Gap of a valence-bond solid of spins 3/2 and 2

An infinite chain repeats the sites A, B, C, of spins 3/2, 3/2, 2. H = Σhᵢ has P(3) on AB, P(5/2) + (1/2)P(7/2) on BC and P(5/2) + (1/2)P(7/2) on CA, where P(J) projects two neighbours on total spin J. Bound the bulk gap Δ.

All bounds are rounded outwards (lower ones down, upper ones up). The percentage width comes from the printed bounds, as does the percentage after “at least”, which is rounded down.

The ground state Ω has n = 1, 2, 2 spin-½ singlets on AB, BC, CA, which caps J at 2, 3/2, 3/2, and is unique by the AKLT argument. With x = Sᵢ·Sᵢ₊₁:
AB: J = 0, 1, 2, 3 has x = −15/4, −11/4, −3/4, 9/4, so h = (4x + 15)(4x + 11)(4x + 3)/5760
BC, CA: J = 1/2, 3/2, 5/2, 7/2 has x = −9/2, −3, −1/2, 3, so h = −(2x + 9)(x + 3)(16x − 55)/1260

Upper bounds. The single mode ΣuᵢSᵢᶻΩ is orthogonal to Ω. Sᵢᶻ raises a bond's total spin J by at most 1, so the bond costs K|uᵢ − uᵢ₊₁|², with K the product of the top J's probability, the mean squared matrix element and the first penalty. Correlations are ⟨SᵢᶻSⱼᶻ⟩ = (Sᵢ+1)(Sⱼ+1)/3 times −n/(n+2) for each bond between.
bond | J: probability | squared element | K | −n/(n+2)
AB | 0: 1/6, 1: 5/12, 2: 5/12 | 2 → 3: 7/20 | 7/48 | −1/3
BC | 1/2: 1/2, 3/2: 1/2 | 3/2 → 5/2: 7/10 | 7/20 | −1/2
CA | 1/2: 1/2, 3/2: 1/2 | 3/2 → 5/2: 7/10 | 7/20 | −1/2
For uᵢ = (−1)ⁱ a cell has energy 203/60 and squared norm 173/11, so Δ ≤ 0.216. Multiplying uᵢ by 2, 2, 1 on A, B, C changes these to 259/30 and 448/11, so Δ ≤ 0.212. Optimizing a plane wave that alters Ω's matrix-product tensors on 1, 2, 3 sites (13, 51, 210 parameters, 0.2 s) gives Δ ≤ 0.212, 0.182, 0.1788 at a phase per cell of π. On 2 sites, waves with Sᶻ = 0, 1, 2 give 0.182, 0.182, 0.467.

On three sites the penalized spins of the two bonds overlap by 6j symbols. The lowest sectors of h₁ + h₂ with several states in which both bonds can be penalized:
sites | total spin | bond spins | overlaps | least nonzero level
ABC | 1 | 3 × 5/2 | [[√2/10]] | 50E² − 100E + 49 = 0, E = (10 − √2)/10
ABC | 2 | 3 × 5/2,7/2 | [[3√21/35,√7/35]] | 350E³ − 875E² + 645E − 147 = 0, E = 0.4866
ABC | 3 | 3 × 5/2,7/2 | [[9√7/35,√70/35]] | 350E³ − 875E² + 528E − 84 = 0, E = 0.2581
ABC | 4 | 3 × 5/2,7/2 | [[√35/7,√14/7]] | 14E² − 35E + 16 = 0, E = (35 − √329)/28
BCA | 1 | 5/2 × 5/2 | [[3/10]] | 7/10
BCA | 2 | 5/2,7/2 × 5/2,7/2 | [[47/70,4√3/35], [4√3/35,1/35]] | (350E² − 285E + 49)(350E² − 765E + 294) = 0, E = (57 − √505)/140
BCA | 3 | 5/2,7/2 × 5/2,7/2 | [[23/35,6√10/35], [6√10/35,1/7]] | (35E − 27)(35E² − 78E + 28) = 0, E = (39 − √541)/35
BCA | 4 | 5/2,7/2 × 5/2,7/2 | [[−3/7,2√10/7], [2√10/7,3/7]] | 9/7
CAB has the same least levels as ABC.
Over all sectors, listed or not, the nonzero levels are at least 0.258 on ABC and CAB; 0.2466 on BCA. As H² ≥ Σ(hᵢ + hᵢ₊₁)² − Σhᵢ², and h² is at most its largest weight times h, H² ≥ γH holds with γ, set by BC, equal to 0.258 + 0.2466 − 1, which is not positive.

Lower bounds. Let εₘ be the least nonzero level of m consecutive terms with open ends. Terms more than 1 apart commute, so their products are ≥ 0, and ‖h‖ ≤ 1. Squaring the block and adding its translates, as Knabe did, then gives Δ ≥ (mεₘ − 1)/(m − 1). Gosset and Mozgunov's weights j(m + 1 − j) on the terms give (35/32)(ε₅ − 1/7) at m = 5. More flexibly, a semidefinite program makes Σᵢⱼhᵢhⱼ/(m − |i − j|) − γΣhᵢ/m + Y⊗1 − 1⊗Y ≥ 0 on the block, where Y acts on the excited states of m − 1 terms, within each total spin. Over all translates Y cancels and only distant products are missing, so H² ≥ γH and Δ ≥ γ.
m | largest matrix | εₘ ≥ | its total spin and sites | Knabe | Gosset–Mozgunov | unknowns in Y | γ | seconds
2 | 4 | 0.2466 | 2, BCA | none | none | 5 | fails (≈ −0.43) | 0.04
3 | 13 | 0.2259 | 3/2, ABCA | none | none | 61 | 0.0830 | 0.2
4 | 46 | 0.2078 | 3, ABCAB | none | 0.00928 | 777 | 0.1705 | 1
5 | 160 | 0.2134 | 2, BCABCA | 0.0167 | 0.0771 | – | not run | 0.4

What mattered at m = 4. Each version of that inequality is limited by a worst block state (uncertified), whose products at distance 0, 1, … add up to about the best γ, in units of its energy. With Y = 0 it has 15, 35, 35, 15% of its energy on successive terms, whereas Y forces equal shares, on average over where the block starts.
version | % of its energy in the leading parts of h | products by distance | γ
Y = 0 | BC(5/2): 32, CA(5/2): 32, AB(3): 30, BC(7/2): 3, the rest: 3 | 0.9701, −1.0842, 0.1191, 0.0019 | 0.00692
no products beyond distance 1 | AB(3): 32, BC(5/2): 31, CA(5/2): 31, BC(7/2): 3, the rest: 3 | 0.969, −1.043 | none
full | BC(5/2): 33, CA(5/2): 33, AB(3): 30, BC(7/2): 2, the rest: 2 | 0.982, −0.928, 0.112, 0.005 | 0.1705

So 0.1705 ≤ Δ ≤ 0.1788, a width of 4.6% of the upper bound. The bound from the best explicit u above is too high by at least 18%.